The one-dimensional soft-Coulomb model of H₃

Three electrons on a continuous line repel by w(r) = 1/√(r² + 2.25), in atomic units. Fixed nuclei of charges 1, 1 and 1 at x = −3, 1 and 3 attract each with v(x) = −1/√((x + 3)² + 2.25) − 1/√((x − 1)² + 2.25) − 1/√((x − 3)² + 2.25). E is the lowest quartet. Nuclear repulsion is not included.

Bounds, including those on v, orbital energies and Onsager's cost, are rounded outwards (lower ones down, upper ones up). Gaps and the percentage recovered come from the printed numbers.

Cutting the line at ±18 with Neumann conditions can only lower E, and v ≥ −0.173 outside. With one, two or three electrons out there, their repulsion dropped and the rest bounded as below, the energy is at least −1.840 − 0.173 = −2.013, −1.160 − 2 × 0.173 = −1.506 or −3 × 0.173 = −0.519. So a lower bound for |x| < 18 holds on the whole line, up to −2.013.

At the nuclei, v(−3) = −2/3 − 1/√18.25 − 1/√38.25 = −1.062, v(1) = −1/√18.25 − 2/3 − 1/√6.25 = −1.301 and v(3) = −1/√38.25 − 1/√6.25 − 2/3 = −1.228. Inside the cuts, orbitals 1 to 5 have energies of at least −1.160, −0.932, −0.758, −0.549, −0.412. Dropping w gives E ≥ −1.160 − 0.932 − 0.758 = −2.850.

Onsager: w is positive definite, so the three electrons with countercharges 0.8, 0.7 and 0.8 at −3, 1 and 3 have energy ≥ 0, self-terms included. In place of their repulsion, v becomes −0.2/√((x + 3)² + 2.25) − 0.3/√((x − 1)² + 2.25) − 0.2/√((x − 3)² + 2.25), at a cost of ½(3 + 0.8² + 0.7² + 0.8²)w(0) + 0.56w(2) + 0.56w(4) + 0.64w(6) ≤ 2.049. The new levels inside the cuts give E ≥ −0.251 − 0.149 − 0.080 − 2.049 = −2.529, recovering 43% of w's effect (about 0.749).

A preliminary trial state gives E ≤ −2.1. Bazley's inequality w ≥ P[P(w + c)⁻¹P]⁻¹P − c holds for any projection P and shift c > 0. If P keeps the orbital products with energy under the cutoff −2.1 + 3c, all others stay at or above −2.1, and a finite matrix gives the bound. Projected singly, the pairs in the orbitals (1,2,3), even or odd under exchange, would trade means for harmonic means:
pair | number | ⟨w⟩ | 1/⟨1/(w + 0.02)⟩ − 0.02
(1,2) odd | 1 | 0.338 − 0.060 ≈ 0.278 | 0.246
(1,3) odd | 1 | 0.332 − 0.043 ≈ 0.289 | 0.252
(2,3) odd | 1 | 0.329 − 0.088 ≈ 0.241 | 0.195
First order is about −2.850 + 0.278 + 0.289 + 0.241 ≈ −2.042. The cutoff −2.04 keeps 20 quartets and gives −2.108. The best trial state's main configurations in the first eight orbitals have these uncertified weights.
orbitals | energy | in that matrix's lowest state | in the best trial state
(1,2,3) | −1.160 − 0.932 − 0.758 = −2.850 | 0.8574 | 0.8413
(1,3,4) | −1.160 − 0.758 − 0.549 = −2.467 | 0.0759 | 0.0792
(1,2,5) | −1.160 − 0.932 − 0.412 = −2.504 | 0.0634 | 0.0721
(2,3,4) | −0.932 − 0.758 − 0.549 = −2.239 | 0.0021 | 0.0030
(3,4,5) | −0.758 − 0.549 − 0.412 = −1.719 | left out | 0.0009
(1,3,5) | −1.160 − 0.758 − 0.412 = −2.330 | 0.0003 | 0.0006
(1,4,5) | −1.160 − 0.549 − 0.412 = −2.121 | 0.0004 | 0.0005
all others | – | 0.0005 | 0.0024

Rayleigh–Ritz with walls at ±18 gives upper bounds, and gaps are relative to w's effect, 0.749.
c | cutoff | Neumann states | lower | upper | gap | time
0.02 | −2.04 | 20 | −2.108 | −2.097 | 1.5% | 60 ms
0.15 | −1.65 | 57 | −2.1028 | −2.0995 | 0.44% | 70 ms
0.3 | −1.2 | 156 | −2.1014 | −2.1003 | 0.15% | 0.095 s
0.5 | −0.6 | 381 | −2.10092 | −2.10058 | 0.045% | 0.16 s
1 | 0.9 | 1416 | −2.100714 | −2.100670 | 0.0059% | 2.0 s
At the fixed cutoff −0.6, c = 0.025 gives −2.10140, c = 0.25 gives −2.10106, c = 0.5 gives −2.10092 and c = 0.55 gives only the omitted states' −0.6 − 3 × 0.55 = −2.25. Altogether −2.100714 ≤ E ≤ −2.100670.

Moving the three nuclei gives:
spacings | nuclear repulsion | that plus E
3, 1 | w(1) + w(3) + w(4) = 1.0869 | [−1.14035, −1.14013]
3.5, 1.5 | w(1.5) + w(3.5) + w(5) = 0.9256 | [−1.23669, −1.23651]
4, 2 | w(2) + w(4) + w(6) = 0.7957727 | [−1.304942, −1.304897]
4.5, 2.5 | w(2.5) + w(4.5) + w(7) = 0.6935 | [−1.35047, −1.35021]
5.5, 3.5 | w(3.5) + w(5.5) + w(9) = 0.5476 | [−1.39755, −1.39741]
The total falls at each step outwards.